Certified correlations of the spin-½ Heisenberg two-leg ladder with ring exchange

Each cell n ∈ ℤ has spins aₙ and bₙ of length ½ (ħ = 1), and

H = Σₙ [aₙ·aₙ₊₁ + bₙ·bₙ₊₁ + 0.75 aₙ·bₙ − 0.5 R(aₙ, bₙ, bₙ₊₁, aₙ₊₁)],

where R is the cyclic permutation of four spins plus its inverse. Bound the mean of O = bₙ·aₙ₊₁, averaged over n, in every ground state, and then other correlations.

Bounds, including those on probabilities, are rounded outwards (lower ones down, upper ones up). Widths and probabilities come from the printed bounds.

The spectrum of O runs from −0.75 to 0.25. A matrix-product state of bond dimension χ = 48 has energy at most U = −1.6662 per cell. A ground state of H is a trial state for H + tΣₙO, so if that operator's energy is at least L(t), then t⟨O⟩ ≥ L(t) − U.

For t = 1, that operator is the sum of the translates of

K = 0.6 a₁·a₂ + 0.4 a₂·a₃ + 0.4 b₁·b₂ + 0.6 b₂·b₃ − 0.3 a₁·b₁ + 1.35 a₂·b₂ − 0.3 a₃·b₃ − 0.25 R(a₁, b₁, b₂, a₂) − 0.25 R(a₂, b₂, b₃, a₃) + 0.5 b₁·a₂ + 0.5 b₂·a₃.

The sectors of K begin at −1.564 for total spin 0, −1.551 for 1, −0.794 for 2 and −0.0625 for 3. So ⟨O⟩ ≥ (−1.564 + 1.6662)/1 ≥ 0.102.

For t = −2, take

K = 0.4 a₁·a₂ + 0.6 a₂·a₃ + 0.6 b₁·b₂ + 0.4 b₂·b₃ − 0.5 a₁·b₁ + 1.75 a₂·b₂ − 0.5 a₃·b₃ − 0.25 R(a₁, b₁, b₂, a₂) − 0.25 R(a₂, b₂, b₃, a₃) − b₁·a₂ − b₂·a₃.

The sectors of K begin at −2.123 for total spin 0, −2.108 for 1, −1.331 for 2 and −0.8125 for 3. So ⟨O⟩ ≤ (−2.123 + 1.6662)/(−2) ≤ 0.229.

Averaged over translations, any state's density matrix on the consecutive sites a₁, b₁, a₂, b₂, a₃, b₃, a₄, b₄, a₅, b₅ (written a₁…b₅) has equal marginals on its first and last eight spins. Minimizing the energy over all such matrices, at round values of t picked with hindsight from the optimization below, gives:

t | L(t) | ⟨O⟩
−1 | −1.860 | ≤ 0.194
−0.5 | −1.763 | ≤ 0.194
−0.2 | −1.7065 | ≤ 0.202
0.2 | −1.6345 | ≥ 0.158
0.5 | −1.584 | ≥ 0.164
1 | −1.507 | ≥ 0.159

With t optimized for each side, and shown rounded, the interval closes as follows. Each row rests on separate certificates, which are not printed. At infinite t, H drops out, which leaves a bound on O alone, such as an end of its spectrum. Widths are fractions of the operator's spectral range.

best cluster tried of each length, by L(0) | L(0) | best t (lower, upper) | ⟨O⟩ | width | time
a₁…b₂ | −2.460 | 2.62, −∞ | −0.129 to 0.25 | 38% | 0.05 s
a₁…a₃ | −1.831 | 1.542, −8.1 | −0.007 to 0.241 | 25% | 0.06 s
a₁…b₃ | −1.708 | 0.88, −2.54 | 0.106 to 0.226 | 12% | 0.09 s
a₁…a₄ | −1.708 | 1.38, −2.8 | 0.132 to 0.218 | 8.6% | 0.1 s
a₁…b₄ | −1.708 | 1.46, −2.8 | 0.132 to 0.218 | 8.6% | 0.2 s
a₁…a₅ | −1.6709 | 0.54, −0.72 | 0.164 to 0.194 | 3.0% | 0.3 s
a₁…b₅ | −1.67001 | 0.52, −0.65 | 0.166 to 0.193 | 2.7% | 1 s

Without any U, a₁…b₅ allows −0.75 to 0.25; with U = −0.687 (χ = 1), −0.405 to 0.25; with U = −1.305 (χ = 2), −0.085 to 0.25; with U = −1.659 (χ = 4), 0.155 to 0.201; with U = −1.66571 (χ = 8), 0.165 to 0.194.

The same method bounds other means. The last two columns, from the density matrix that gives L(0) and from the trial state, are uncertified.

operator | spectral range | proved on a₁…b₅ | width | at L(0) | trial state
aₙ·aₙ₊₁ | 1 | −0.306 to −0.264 | 4.2% | −0.285 | −0.280
aₙ·bₙ | 1 | −0.573 to −0.508 | 6.5% | −0.542 | −0.550
R(aₙ, bₙ, bₙ₊₁, aₙ₊₁) | 4 | 1.338 to 1.423 | 2.1% | 1.386 | 1.387
bₙ·aₙ₊₁ | 1 | 0.166 to 0.193 | 2.7% | 0.180 | 0.180
bₙ·aₙ₊₂ | 1 | −0.074 to −0.021 | 5.3% | −0.047 | −0.044
aₙ·aₙ₊₂ | 1 | 0.026 to 0.075 | 4.9% | 0.050 | 0.044
bₙ·aₙ₊₃ | 1 | −0.009 to 0.067 | 7.6% | 0.035 | 0.017
aₙ·aₙ₊₃ | 1 | −0.075 to 0.007 | 8.2% | −0.038 | −0.017
bₙ·aₙ₊₄ | 1 | −0.209 to 0.115 | 32% | −0.047 | −0.005

These averages over n have consequences. The spins aₙ and aₙ₊₁ are entangled for at least some n, as −0.264 < −0.25, the limit for separable states, and form a singlet with mean probability 51.4 to 55.6%. The spins aₙ and bₙ are entangled for at least some n, as −0.508 < −0.25, and form a singlet with mean probability 75.8 to 82.3%. The signs of ⟨bₙ·aₙ₊₃⟩, ⟨aₙ·aₙ₊₃⟩ and ⟨bₙ·aₙ₊₄⟩ stay open.